The ¹G terms of f¹⁰ with a reversed quadrupole force: a test of Hund's first rule by pair counting

Ten electrons occupy the 14 states of one l = 3 shell, without spin–orbit coupling. They interact with the Slater–Condon parameters F₂ = −10, F₄ = 9 and F₆ = 1 (F₂ = F²/225, F₄ = F⁴/1089, F₆ = F⁶/7361.64, and F⁰ is dropped). Bound E, the lowest of the four ¹G terms, and compare it with the term that Hund's rules pick.

Bounds are rounded outwards (lower ones down, upper ones up). Gaps and percentages come from the printed numbers.

H = Σ V_λ n_λ, where n_λ counts the pairs of orbital angular momentum λ, and the V_λ for λ = 0, 1, … are
¹S: 60 F₂ + 198 F₄ + 1716 F₆ = 2898
³P: 45 F₂ + 33 F₄ − 1287 F₆ = −1440
¹D: 19 F₂ − 99 F₄ + 715 F₆ = −366
³F: −10 F₂ − 33 F₄ − 286 F₆ = −483
¹G: −30 F₂ + 97 F₄ + 78 F₆ = 1251
³H: −25 F₂ − 51 F₄ − 13 F₆ = −222
¹I: 25 F₂ + 9 F₄ + F₆ = −168
Hund's term ⁵I occurs once and contains the determinant with m = 3, …, −3 up and m = 3, 2, 1 down. That has n₀ = 3/7, n₁ = 30/7, n₂ = 15/7, n₃ = 32/3, n₄ = 27/7, n₅ = 379/21 and n₆ = 39/7, so E(⁵I) = −10983.

Minimizing ⟨H⟩ over mean n_λ ≥ 0, under conditions that every state obeys, bounds E from below. Of the 45 pairs, spin 0 makes Y = n₁ + n₃ + n₅ = S(S + 1)/2 + 3·10·8/8 = 30 triplets. L = 4 fixes X = 2 n₁ + 6 n₂ + 12 n₃ + 20 n₄ + 30 n₅ + 42 n₆ at 20 + 10·8·12 = 980. So E ≥ −33105, at n₁ = 275/14, n₅ = 145/14 and n₆ = 15. The squares of the charge and spin multipoles of rank k ≤ 6 can't be negative: G_k = 10 + 2 Σ R_k n_λ ≥ 0 and G′_k = 30 + 2 (Σ_(λ odd) − 3 Σ_(λ even)) R_k n_λ ≥ 0, with the 6j symbol R_k = 7(−1)^λ{3 3 λ; 3 3 k}. The four holes form pairs too. In a channel of w = 2λ + 1 (singlet) or 3(2λ + 1) (triplet) states, reordering the operators counts h_λ = n_λ + w(1 − 2·10/14) ≥ 0 of them, so n₀ ≥ 3/7, n₁ ≥ 27/7, n₂ ≥ 15/7, n₃ ≥ 9, n₄ ≥ 27/7, n₅ ≥ 99/7 and n₆ ≥ 39/7. With v particles unpaired (the seniority), the quasi-spin Casimir gives n₀ = (10 − v)(6 − v)/28. The levels divide into 1 with v = 2 and 3 with v = 4, so n₀ ≤ 8/7.

Each step imposes the violated condition that raises the bound most. Only the closest runners-up are named, and bounds come from the unrounded minima.
1. G₆ = 10 + (1716 n₀ − 1287 n₁ + 715 n₂ − 286 n₃ + 78 n₄ − 13 n₅ + n₆)/858 is −19.6 there. Imposing G₆ ≥ 0 gives E ≥ −23322, at n₁ ≈ 10.45, n₂ ≈ 7.15, n₅ ≈ 19.55 and n₆ ≈ 7.85. In its place, n₄ ≥ 27/7 would give −23941, G′₁ (which was −68) would give −25315 and n₃ ≥ 9 would give −28407.
2. Imposing n₄ ≥ 27/7 gives E ≥ −16576, at n₁ ≈ 9.69, n₂ ≈ 5.38, n₄ = 27/7, n₅ ≈ 20.31 and n₆ ≈ 5.76. In its place, G₄ (which was −3.0) would give −21215, n₃ ≥ 9 would give −21483 and G₃ (which was −15) would give −21789.
3. Imposing n₃ ≥ 9 gives E ≥ −14736, at n₁ ≈ 6.591, n₂ ≈ 3.294, n₃ = 9, n₄ = 27/7, n₅ ≈ 14.409 and n₆ ≈ 7.849. In its place, G₃ (which was −15) would give −15043.
4. Imposing n₀ ≥ 3/7 gives E ≥ −13543, at n₀ = 3/7, n₁ ≈ 6.798, n₂ ≈ 2.634, n₃ = 9, n₄ = 27/7, n₅ ≈ 14.202 and n₆ ≈ 8.081. In its place, G′₁ (which was −0.52) would give −14677.
5. G′₁ = 30 + (36 n₀ − 11 n₁ + 27 n₂ − 6 n₃ + 6 n₄ + 3 n₅ − 27 n₆)/6 is −2.4 there. Imposing G′₁ ≥ 0 gives E ≥ −13264, at n₀ = 3/7, n₁ = 183/28, n₂ ≈ 2.84, n₃ = 9, n₄ = 27/7, n₅ = 405/28 and n₆ ≈ 7.88.
Now all 19 hold. The linear program's multipliers give a certificate, in which no term after the first is negative in this sector. Using Σ n_λ = 45,
H = −13264 + 1540 h₄ + 522 h₃ + 3297 h₀ + 114 G′₁ − 216 (Y − 30) + 34 (X − 980) ≥ −13264.

The best ¹G vector in 28 determinants, with n_λ ≈ 0.46, 5.07, 3.13, 10.53, 3.94, 14.41, 7.47, gives E ≤ −11728. Its excess of 1536 over −13264 comes from the certificate's terms (multiplier times value in the unrounded state), led by 522·1.53 for h₃ (52%), 114·4.56 for G′₁ (34%), 1540·0.0802 for h₄ (8%) and 3297·0.0289 for h₀ (6%). The linear program (3 ms) leaves a gap of 206% of 745, that vector's distance to ⁵I. For O cubic in the fermion operators, O†O + OO† ≥ 0 has no three-body part. These T1 and T2 conditions (0.1 s) raise the bound to −12840 (gap 149%).
So −1857 ≤ E − E(⁵I) ≤ −745, with the lower bound from the run with T1 and T2, whose own certificate isn't printed. The trial state proves that ⁵I isn't the ground term.

Lower and upper bounds on the lowest term of each of these types, measured from ⁵I:
term | how many | linear program | + T1, T2 | at most
¹S | 2 | −2733 | −2403 | −1899
¹D | 4 | −2700 | −2262 | −1258
¹F | 1 | −2553 | −2089 | 1339
¹G | 4 | −2281 | −1857 | −745
¹H | 2 | −1941 | −1565 | −367
¹I | 3 | −1533 | −1200 | 600
¹K | 1 | −1057 | −691 | 2395
¹L | 2 | −513 | −19 | 1259
¹N | 1 | 779 | 1763 | 1765